Ranking 4 shapes of H₆⁵⁺

Shape I: Sites 1–6 are fixed at (0,0,1), (0,2,3), (1,1,0), (1,1,2), (2,0,3) and (2,2,3), in units of 1.4/√3.
Shape II: Sites 1–6 are fixed at (0,1,1), (1,0,2), (2,1,1), (2,3,1), (3,0,0) and (3,2,2), in units of 1.4/√3.
Shape III: Sites 1–6 are fixed at (0,1,0), (0,1,2), (1,0,1), (2,1,0), (2,3,0) and (3,2,1), in units of 1.4/√3.
Shape IV: Sites 1–6 are fixed at (0,0,2), (1,1,1), (2,0,0), (2,0,2), (3,1,1) and (4,2,2), in units of 1.4/√3.
Each site holds a proton. An electron in ℝ³ has H = −½Δ − Σ Zᵢ/rᵢ in atomic units, Zᵢ being the 6 charges and rᵢ its distances to them. How do I, II, III and IV rank by the ground energy E, and by E + U with the nuclear repulsion U?

Bounds are rounded outwards (lower ones down, upper ones up). Differences and the percentage come from the printed bounds.

First, each one's point group, its repulsion, and the upper bound from an atomic orbital exp(−Zᵢrᵢ) on the best site:
I (Cs): U = 5/1.4 + 3/√(7.84/3) + 3/√(15.68/3) + 3/√(21.56/3) + 1/2.8 is in [8.215637, 8.215638]. Site 4 feels the potential 4/1.4 + 1/1.62 ≈ 3.47, and gives E ≤ −3.49.
II (Cs): U = 5/1.4 + 2/√(7.84/3) + 4/√(15.68/3) + 4/√(21.56/3) is in [8.050337, 8.050338]. Site 3 feels the potential 3/1.4 + 2/1.62 ≈ 3.38, and gives E ≤ −3.43.
III (C₁): U = 5/1.4 + 3/√(7.84/3) + 3/√(15.68/3) + 3/√(21.56/3) + 1/2.8 is in [8.215637, 8.215638]. Site 4 feels the potential 2/1.4 + 2/1.62 + 1/2.29 ≈ 3.10, and gives E ≤ −3.25.
IV (C₁): U = 6/1.4 + 3/√(7.84/3) + 2/√(15.68/3) + 2/√(21.56/3) + 1/2.8 + 1/√(39.2/3) is in [8.396132, 8.396133]. Site 4 is as in III.

By Lieb's monotonicity theorem, E can't fall if none of the 15 distances shrinks. No matching of equal nuclei does that for any two of I, II, III and IV.

Write E = −k²/2. Relative to −½Δ + k²/2, each k/rᵢ has the eigenvalue 1/n on the nth shell of Sturmians (hydrogen orbitals with exponent k) about its site. Raising these to 1/(N+1) past shell N can only strengthen the attraction, and dropping them only weaken it, so finite matrices enclose E (Birman–Schwinger). The table has these enclosures, and how many of the 6 pairs they order.
N | I | II | III | IV | by E | by E+U | time
2 | [−4.28, −2.64] | [−4.24, −2.58] | [−4.26, −2.62] | [−4.37, −2.77] | 0 | 0 | 0.1 s
4 | [−3.87, −3.73] | [−3.81, −3.67] | [−3.81, −3.65] | [−3.96, −3.75] | 0 | 2 | 0.2 s
6 | [−3.849, −3.824] | [−3.787, −3.761] | [−3.786, −3.757] | [−3.930, −3.899] | 5 | 6 | 0.5 s
8 | [−3.844, −3.832] | [−3.782, −3.770] | [−3.781, −3.768] | [−3.924, −3.911] | 5 | 6 | 2.6 s

N = 8 leaves open II/III in E. The ground state is invariant under its point group, and the same shells give a floor ρ under the second invariant level. So an invariant Gaussian trial function with variance σ² has Temple's E ≥ ⟨H⟩ − σ²/(ρ − ⟨H⟩).
II: 390 functions (22 s) give E ≤ ⟨H⟩ ≤ −3.7770931 and σ² ≤ 4.03×10⁻⁵; with ρ = −2.73, E(II) ≥ −3.7770931 − 4.03×10⁻⁵/1.0470931 ≥ −3.777132.
III: 678 functions (32 s) give E ≤ ⟨H⟩ ≤ −3.7755858 and σ² ≤ 5.58×10⁻⁵; with ρ = −3.1, E(III) ≥ −3.7755858 − 5.58×10⁻⁵/0.6755858 ≥ −3.775669.

With the best bounds above, the differences in E are I − IV in [0.067, 0.092], II − I in [0.054, 0.067] and III − II in [0.00142, 0.00155]. So IV < I < II < III. The widest enclosure is 9.6% of the least difference between IV and III, 0.135331. Despite a smaller U, II binds the electron better than III. The single orbitals wrongly put I below IV and II below IV. The differences in E + U are I − II in [0.098, 0.111], III − I in [0.056, 0.069] and IV − III in [0.032, 0.046]. So II < I < III < IV.